Ranking 4 shapes of H₆⁵⁺

Shape I: Sites 1–6 are fixed in the xy plane at (0,1), (1,0), (1,1), (2,0), (2,1) and (3,1), in units of 2.8.
Shape II: Sites 1–6 are fixed in the xy plane at (0,0), (0,1), (1,1), (1,2), (2,1) and (3,1), in units of 2.8.
Shape III: Sites 1–6 are fixed in the xy plane at (0,0), (0,1), (0,2), (1,0), (1,1) and (2,1), in units of 2.8.
Shape IV: Sites 1–6 are fixed in the xy plane at (0,0), (0,1), (1,0), (1,1), (1,2) and (2,1), in units of 2.8.
Each site holds a proton. An electron in ℝ³ has H = −½Δ − Σ Zᵢ/rᵢ in atomic units, Zᵢ being the 6 charges and rᵢ its distances to them. How do I, II, III and IV rank by the ground energy E, and by E + U with the nuclear repulsion U?

Bounds are rounded outwards (lower ones down, upper ones up). Differences and the percentage come from the printed bounds.

First, each one's point group, its repulsion, and the upper bound from an atomic orbital exp(−Zᵢrᵢ) on the best site:
I (C₂v): U = 6/2.8 + 4/√15.68 + 2/5.6 + 2/√39.2 + 1/8.4 is in [3.94863, 3.94864]. Site 3 feels the potential 3/2.8 + 1/3.96 + 1/5.6 ≈ 1.50, and gives E ≤ −1.98.
II (Cs): U = 5/2.8 + 3/√15.68 + 2/5.6 + 3/√39.2 + 1/8.4 + 1/√78.4 is in [3.61161, 3.61162]. Site 3 is as in I.
III (Cs): U = 6/2.8 + 4/√15.68 + 2/5.6 + 3/√39.2 is in [3.98930, 3.98931]. Site 5 feels the potential 3/2.8 + 2/3.96 ≈ 1.58, and gives E ≤ −2.06.
IV (C₂v): U = 6/2.8 + 5/√15.68 + 2/5.6 + 2/√39.2 is in [4.08212, 4.08213]. Site 4 feels the potential 4/2.8 + 1/3.96 ≈ 1.68, and gives E ≤ −2.16.

By Lieb's monotonicity theorem, E can't fall if none of the 15 distances shrinks. No matching of equal nuclei does that for any two of I, II, III and IV.

Write E = −k²/2. Relative to −½Δ + k²/2, each k/rᵢ has the eigenvalue 1/n on the nth shell of Sturmians (hydrogen orbitals with exponent k) about its site. Raising these to 1/(N+1) past shell N can only strengthen the attraction, and dropping them only weaken it, so finite matrices enclose E (Birman–Schwinger). The table has these enclosures, and how many of the 6 pairs they order.
N | I | II | III | IV | by E | by E+U | time
2 | [−3.58, −1.19] | [−3.58, −1.09] | [−3.58, −1.19] | [−3.58, −1.20] | 0 | 0 | 60 ms
4 | [−2.33, −1.80] | [−2.28, −1.65] | [−2.34, −1.83] | [−2.36, −1.89] | 0 | 0 | 70 ms
6 | [−2.20, −2.05] | [−2.10, −1.90] | [−2.210, −2.110] | [−2.249, −2.170] | 2 | 3 | 0.2 s
8 | [−2.167, −2.125] | [−2.061, −2.003] | [−2.190, −2.156] | [−2.232, −2.202] | 5 | 5 | 0.6 s
10 | [−2.160, −2.141] | [−2.052, −2.026] | [−2.184, −2.167] | [−2.226, −2.211] | 6 | 5 | 2.2 s

N = 10 leaves open I/III in E + U. The ground state is invariant under its point group, and the same shells give a floor ρ under the second invariant level. So an invariant Gaussian trial function with variance σ² has Temple's E ≥ ⟨H⟩ − σ²/(ρ − ⟨H⟩).
I: 246 functions (9.1 s) give E ≤ ⟨H⟩ ≤ −2.153292 and σ² ≤ 7.09×10⁻⁵; with ρ = −1.87, E(I) ≥ −2.153292 − 7.09×10⁻⁵/0.283292 ≥ −2.15355.
III: 492 functions (17 s) give E ≤ ⟨H⟩ ≤ −2.177318 and σ² ≤ 6.55×10⁻⁵; with ρ = −1.94, E(III) ≥ −2.177318 − 6.55×10⁻⁵/0.237318 ≥ −2.17760.

With the best bounds above, the differences in E are III − IV in [0.033, 0.049], I − III in [0.02376, 0.02431] and II − I in [0.101, 0.128]. So IV < III < I < II. The widest enclosure is 16% of the least difference between IV and II, 0.159. The differences in E + U are I − II in [0.209, 0.236], III − I in [0.01635, 0.01692] and IV − III in [0.044, 0.060]. So II < I < III < IV.